Two electrons on a sphere, between two solvable couplings

Two electrons on the surface of a sphere in ℝ³ have H = −½(∇₁² + ∇₂²) + V, with V = 12/r along the chord r, for unit radius. For a radius of 12 bohr the energy is E/144 hartree. E is the lowest level of symmetry ³Pᵉ, whose states are functions of r times x₁y₂ − x₂y₁.

Bounds are rounded outwards (lower ones down, upper ones up), and λ's fraction of the way between the solvable couplings is rounded down. Relative errors come from the printed numbers.

Write the state as f(r) times the free state with orbital momenta 1 and 1. On f, H = 2 + K + V, and means ⟨…⟩ have the weight r³(4 − r²) on [0, 2]. Here Krᵏ = ¼k(k + 6) rᵏ − k(k + 2) rᵏ⁻². With V = λ/r and ε = E − 2, f = Σcₖrᵏ needs k(k + 2)cₖ = λcₖ₋₁ + [¼(k − 2)(k + 4) − ε]cₖ₋₂, with c₀ = 1.

To end at degree 3 the series needs ε = 27/4, and then c₁ = (1/3)λ, c₂ = −27/32 + (1/24)λ², c₃ = −(241/1440)λ + (1/360)λ³ and c₄ = 99/1024 − (203/17280)λ² + (1/8640)λ⁴. The largest zero of c₄, λ² = 203/4 + √(6961/4), λ ≈ 9.61594, gives the nodeless ground state f ≈ 1 + 3.205r + 3.009r² + 0.8605r³.

To end at degree 4 the series needs ε = 10, and then c₁ = (1/3)λ, c₂ = −5/4 + (1/24)λ², c₃ = −(4/15)λ + (1/360)λ³, c₄ = 5/16 − (31/1440)λ² + (1/8640)λ⁴ and c₅ = (283/8400)λ − (11/12600)λ³ + (1/302400)λ⁵. The largest zero of c₅, λ² = 132 + √7236, λ ≈ 14.7331, gives likewise f ≈ 1 + 4.911r + 7.794r² + 4.955r³ + 1.093r⁴.

ε(λ) is concave, being a minimum of linear functions, and λ = 12 lies at least 0.46589 of the way from 9.61594 to 14.7331, so ε ≥ 27/4 + 0.46589 × 13/4 ≥ 8.264. The two exact states, used as trial states, give the tangents 27/4 + 2.38406 × 0.64860 ≤ 8.297 and 10 − 2.7331 × 0.62381 ≤ 8.296, whose slopes are their means of 1/r.

At λ = 12 itself, take ε = 8.17, the best from a scan, and stop at degree 4, working with exact coefficients and rounding only for display:
f ≈ 1 + 4r + 4.97875r² + 2.271r³ + 0.27044r⁴
(K + V − 8.17)f ≈ 0.02049r³ + 0.4949r⁴.
Both are positive, so Barta gives ε ≥ 8.17.
With 8.92 and degree 3:
f ≈ 1 + 4r + 4.885r² + 1.996r³
(K + V − 8.92)f ≈ −0.08220r² − 4.331r³.
Their signs differ everywhere, so the mean energy is lower and ε ≤ 8.92.

⟨Krᵏ⟩ = 0 and ⟨r⟩ = 48/35 give ⟨r²⟩ = 2, ⟨r³⟩ = 64/21, ⟨r⁴⟩ = 24/5, ⟨r⁵⟩ = 256/33, ⟨r⁶⟩ = 64/5, ⟨r⁷⟩ = 3072/143 and ⟨r⁸⟩ = 256/7. So Barta's unrounded f has ⟨f²⟩ ≈ 729.66, mean 8.17 + 0.11001572 and variance 0.00077740. The series ends at degree 5 with one change of sign at λ ≈ 11.62, where the second level is therefore at least 55/4, and it rises with λ, so Temple subtracts 0.00077740/(55/4 − 8.28001572).

Against the estimate ε ≈ 8.27988080 from 14 powers:
method | ε | relative error
chord | ≥ 8.264 | 0.19%
series of degree 4 | ≥ 8.17 | 1.3%
Temple | ≥ 8.2798735 | 8.8×10⁻⁵%
better tangent | ≤ 8.296 | 0.19%
series of degree 3 | ≤ 8.92 | 7.7%
mean of Barta's f | ≤ 8.28002 | 0.0017%
Hence 10.2798735 ≤ E ≤ 10.28002.